Barta's bound for the Heisenberg model on a 9-site fragment of the simple cubic lattice

For 9 spins 1/2, H = Σ Sᵢ·Sⱼ over 11 bonds: 1–2, 1–4, 2–6, 3–4, 3–7, 4–5, 4–6, 4–8, 6–9, 7–8, 8–9. Bound the lowest energy E with total Sᶻ = 1/2, and the step from E to the lowest energy with Sᶻ = 3/2.

Bounds are rounded outwards (lower ones down, upper ones up) unless marked “about”. Errors and the step's range come from the printed bounds.

Rotating the sublattice {2,4,7,9} by π about z (Marshall) makes every exchange element −1/2, so E ≥ min Hψ/ψ for any ψ > 0 on the 126 configurations with 4 spins down. By Lieb–Mattis the ground state has spin (5 − 4)/2 = 1/2, so E is its energy. If a counts antiparallel bonds, ψ = 1 has Hψ/ψ = 2.75 − a. As a is at most 11 and averages 11×2×4×5/(9×8) = 55/9, −8.25 ≤ E ≤ −3.361.

Take ψ = tᵃ with t = 1.29. Exchanging an antiparallel bond's spins adds −½t^(the change in a) to the diagonal energy. The worst configuration at each a:
a | configurations | down spins of the worst | Hψ/ψ
11 | 1 | {2,4,7,9} | −2.75 − ½(2t⁻² + 4t⁻³ + t⁻⁴ + 2t⁻⁵ + 2t⁻⁶) ≥ −4.961
10 | 1 | {1,3,6,8} | −2.25 − ½(2t⁻² + 6t⁻³ + 2t⁻⁴) ≥ −4.610
9 | 4 | {2,3,4,9} | −1.75 − ½(t² + t⁻¹ + 3t⁻² + 3t⁻³ + t⁻⁴) ≥ −4.751
8 | 15 | {1,4,6,7} | −1.25 − ½(t + 3 + 3t⁻¹ + t⁻²) ≥ −4.859
7 | 23 | {1,4,6,8} | −0.75 − ½(t³ + t² + t + 1 + 3t⁻¹) ≥ −4.964
6 | 38 | {1,3,4,6} | −0.25 − ½(t⁴ + 2t² + t + 1 + t⁻¹) ≥ −4.832
5 | 30 | {2,6,7,9} | 0.25 − ½(t⁶ + t² + t + 1 + t⁻¹) ≥ −4.419
4 | 12 | {1,3,4,5} | 0.75 − ½(2t⁴ + 2t²) ≥ −3.684
3 | 2 | {1,2,6,9} | 1.25 − ½(t⁴ + 2t³) ≥ −2.282
So E ≥ −4.964. Raising t worsens the row a = 7, and lowering it a = 11. Numerically, those values of a hold 17% and 25% of the true state's weight.

For comparison, H is the sum of the stars of 2 and 5 bonds around {2,4,7,9}, with the minima −(2 + 2)/4 and −(5 + 2)/4, so E ≥ −3×1 − 1.75 = −4.75.

The eigenvector certifies −4.39341 ≤ E ≤ −4.39340. Barta's and Rayleigh's bounds, each optimized, with parameters counted after symmetry and errors relative to that upper end:
  tᵃ (1 parameter): −4.963 (13%) and −4.167 (5.2%)
  a factor per bond and site (11 parameters): −4.631 (5.4%) and −4.354 (0.90%)
  + pairs at distance 2 (19 parameters): −4.504 (2.5%) and −4.3846 (0.20%)
  + all pairs (20 parameters): −4.491 (2.2%) and −4.3872 (0.14%)
Rayleigh's best t is about 1.423, and at its unrounded value Barta's bound is about −6.5.

With 3 spins down, such functions give [−3.791, −3.648]. So by them alone the step lies between −3.791 + 4.3872 = 0.5962 and −3.648 + 4.491 = 0.843. That sector's eigenvector certifies [−3.66325, −3.66324], and the two eigenvectors narrow the difference to [0.73015, 0.73017].